Temple and Schur bounds for Cu₄ as a butterfly

All 4 sites are Cu²⁺ (s = 1/2). H = Σ J Sᵢ·Sⱼ over 5 bonds (model values, cm⁻¹):
J = 100 on 1–3
J = 80 on 1–2, 1–4
J = 20 on 2–3
J = 18 on 2–4
Bound E(S), the lowest energy of total spin S, and find the ground state's spin.

Bounds are rounded outwards (lower ones down, upper ones up), and the squared elements w and the terms of Schur's sum are rounded up. Errors and differences come from the printed numbers.

With S(…) summing spins, H is H₀ = 18 S₂·S(3,4) + 80 S₁·S(2,3,4) plus V = 20 S₁·S₃ + 2 S₂·S₃. If S(3,4) and S(2,3,4) have spins a and b, H₀ has Kambe's levels ε = −9 a(a+1) − 31 b(b+1) + 40 S(S+1) − 36.75. Piece by piece,
  2 S₃·S(1,2) ≥ −2×(1/2)×(1 + 1) = −2
  18 S₁·S₃ ≥ −18×(1/2)×(1/2 + 1) = −13.5
Pairs in several pieces get their full J: 18 + 2 = 20 on 1–3. So V ≥ −2 − 13.5 = −15.5.

By Weyl, a sector's nth level is at least its nth ε − 15.5; ρ is this bound for n = 2. Its first Kambe state has ⟨H⟩ = η ≥ E, where each bond of V adds J × projection factors × the dot product of the groups it joins. V's squared elements w to other states follow from 6j symbols, and only nonzero ones are listed. Temple gives E ≥ η − Σw/(ρ − η) if η < ρ. The Schur complement gives E ≥ L if L < ρ and Σ w/(ε − 15.5 − L) ≤ η − L.

S = 1, 3 multiplets: (a, b) = (1, 3/2) at ε = −91, (1, 1/2) at 2, (0, 1/2) at 20.
  η = −91 + 20×(1/3)×(−5/4) + 2×(1/2)×(1/2) = −593/6, between −98.8334 and −98.8333, and ρ = −13.5.
  To (1, 1/2) at 2: w = 20²×1/18 < 22.23
  To (0, 1/2) at 20: w = 20²×1/6 < 66.67
  Temple: E ≥ −98.8334 − 88.9/85.3333 ≥ −99.876.
  Schur: L = −99.731 works, as 22.23/86.231 + 66.67/104.231 ≤ 0.2578 + 0.6397 = 0.8975 ≤ 0.8976.

S = 0, 2 multiplets: (a, b) = (1, 1/2) at ε = −78, (0, 1/2) at −60.
  η = −78 + 20×(2/3)×(−3/4) + 2×(1/2)×(−1) = −89, and ρ = −75.5.
  To (0, 1/2) at −60: w = (20 − 2)²×3/16 = 60.75
  Temple: E ≥ −89 − 60.75/13.5 ≥ −93.500.
  Schur: L = −92.561 works, as 60.75/17.061 ≤ 3.5608 ≤ 3.561.

Diagonalization certifies −99.6285 ≤ E(1) ≤ −99.6284. Errors from that upper end, relative to η − E ≈ −98.8333 + 99.6284 = 0.7951, with Schur and Ritz keeping the lowest Kambe states exactly:
  Weyl: ≥ −106.5 (864%)
  Temple: ≥ −99.876 (31%)
  1 state: ≥ −99.731 (13%), ≤ −98.8333 (100%)
  2 states: ≥ −99.715 (11%), ≤ −99.048 (73%)
Second-order perturbation theory, −98.8333 − 22.23/93 − 66.67/111 ≈ −99.673, is too low by 5.6% of η − E.

For other spins Weyl gives E(2) ≥ 53.5 from (1, 3/2). So S = 1 is lowest, by between −92.561 + 99.6284 = 7.0674 and −89 + 99.6285 = 10.6285 cm⁻¹.